Rabi-coupled bosons on the square brush at filling 1

Each site of the infinite square brush (a square lattice of A sites, each with one B site hanging from it) holds any number of bosons a and b, with n = n_a + n_b. An A site (1/2 of all) has 4 square bonds and 1 pendant bond, and a B site has 1 pendant bond.
H = −Σ_square K_ij − ¼ Σ_pendant K_ij + Σ u_i, with K_ij = a_i†a_j + b_i†b_j + h.c. and u = 10n_a(n_a − 1) + 10n_b(n_b − 1) − 10n_a n_b − (2/3)(a†b + b†a).
Bound e, the lowest energy per site at mean density ⟨n⟩ = 1.

Bounds and percentage ranges are rounded outwards (lower ends down, upper ends up), and the tail's coefficients down. Gaps and other percentages come from the printed numbers.

Anderson's bound writes H as a sum of overlapping cluster Hamiltonians h, each at least its lowest level. A chemical potential handles the density: replacing u by v = u + 5.2n shifts e by 5.2. Each h conserves N = Σ n, so small N can be diagonalized (levels at or near the minimum are rounded down, to certified floors). For the tail of large N, h is bounded by a sum of one-site floors, since ±K_ij ≤ n_i + n_j, and minimizing over the composition, with a†b + b†a ≤ n, gives u ≥ (5/2)n² − (32/3)n.
A square bond has h = −K₁₂ + (4/17)(v₁ + v₂). On |b, b⟩, |a, b⟩, |a, a⟩, |b², 0⟩, |ab, 0⟩, |a², 0⟩ (symmetrized) it is [208/85, −(8/51)√2, 0, −2, 0, 0; −(8/51)√2, 208/85, −(8/51)√2, 0, −2, 0; 0, −(8/51)√2, 208/85, 0, 0, −2; −2, 0, 0, 608/85, −(8/51)√2, 0; 0, −2, 0, −(8/51)√2, 8/85, −(8/51)√2; 0, 0, −2, 0, −(8/51)√2, 608/85]. For N = 0…6 the lowest levels are 0, 0.067, −1.075, −0.774, −1.3686, 0.264, 1.289. For whole n the floor is (10/17)n² − (583/255)n ≥ 1.8n − 592/85 on each end, so h ≥ 1.8N − 1184/85, which is at least −1.3295 from N = 7 on.
A pendant bond, from A to B, has h = −¼K₁₂ + (1/17)v₁ + v₂. For N = 0…5 the lowest levels are 0, 0.252, −0.005, 0.555, 0.298, 1.091, and none is below 1.456 from there to N = 8. For whole n the floor is (5/34)n² − 0.57157n ≥ 2n − 11.233 on A and 2.5n² − (343/60)n ≥ 2n − 163/30 on B, so h ≥ 2N − 16.667, which is at least 1.333 from N = 9 on.
So e ≥ −5.2 − 1.3686 + 1/2 × (−0.005) ≥ −6.572.

Trial states bound e from above. The best Gutzwiller product of one-site states that was found has probabilities P(0), P(1), … ≈ 0.174, 0.256, 0.512, 0.055, 0.003, <0.001, … with |⟨a⟩| = 0.63 and |⟨b⟩| = 0.63 on A, and 0.726, 0.005, 0.269, <0.001, … with |⟨a⟩| = 0.08 and |⟨b⟩| = 0.08 on B. From its unrounded amplitudes, on-site energy −3.9715 and hopping −1.6344 give e ≤ −5.605. Products of clusters of 2 and 1 sites, holding 1/4 of the square bonds, give −5.630.

In the table, a cluster's bonds first have equal weights within a class, each with its share of its ends. Then each u, n and bond gets its own weight. The chemical potential is optimized for every entry. Sectors up to the listed N (lower for a row's smaller clusters) are certified one by one, on symmetric states, which hold the lowest level by Perron–Frobenius. An asterisk means that the tail's floor is reached, so a higher N could do better. Gaps from the reweighted bounds to −5.630 are relative to T = 1.65, the size of the hopping energy in the cluster product.
clusters | sites | N ≤ | states in the largest sector | e ≥ (equal) | e ≥ (reweighted) | gap | seconds
bonds | 2, 2 | 18 | 1330 | −6.571 | −6.511* | 53% | 0.9
pairs of adjacent bonds of one class + pendant bonds | 3, 2 | 22 | 40690 | −6.221 | −6.143* | 31% | 18
4-rings + pendant bonds | 4, 2 | 18 | 62799 | −6.055 | −6.026* | 24% | 21

For the 4-rings + pendant bonds, leaving the weights of n or of u unoptimized gives −6.051 or −6.055. With all weights free, also making equivalent sites agree on every P(n) up to n = 4 gives −6.000. Thus −6.000 ≤ e ≤ −5.630, and the Gutzwiller bound is too high by 1.5% to 24% of T.

With the hopping scaled by s, using reweighted bonds:
s | e ≥ | Gutzwiller e ≤
1/4 | −5.133 | −5.029
1/2 | −5.432 | −5.042
3/4 | −5.901 | −5.250
5/4 | −7.206 | −6.062
3/2 | −7.978 (limited by the tail) | −6.610
2 | −9.656 (limited by the tail) | −7.975
As e is concave in s, the true hopping energy at s = 1 is at least (−9.656 + 5.63)/1 = −4.026 and at most (−5.63 + 5.133)/0.75 < −0.662.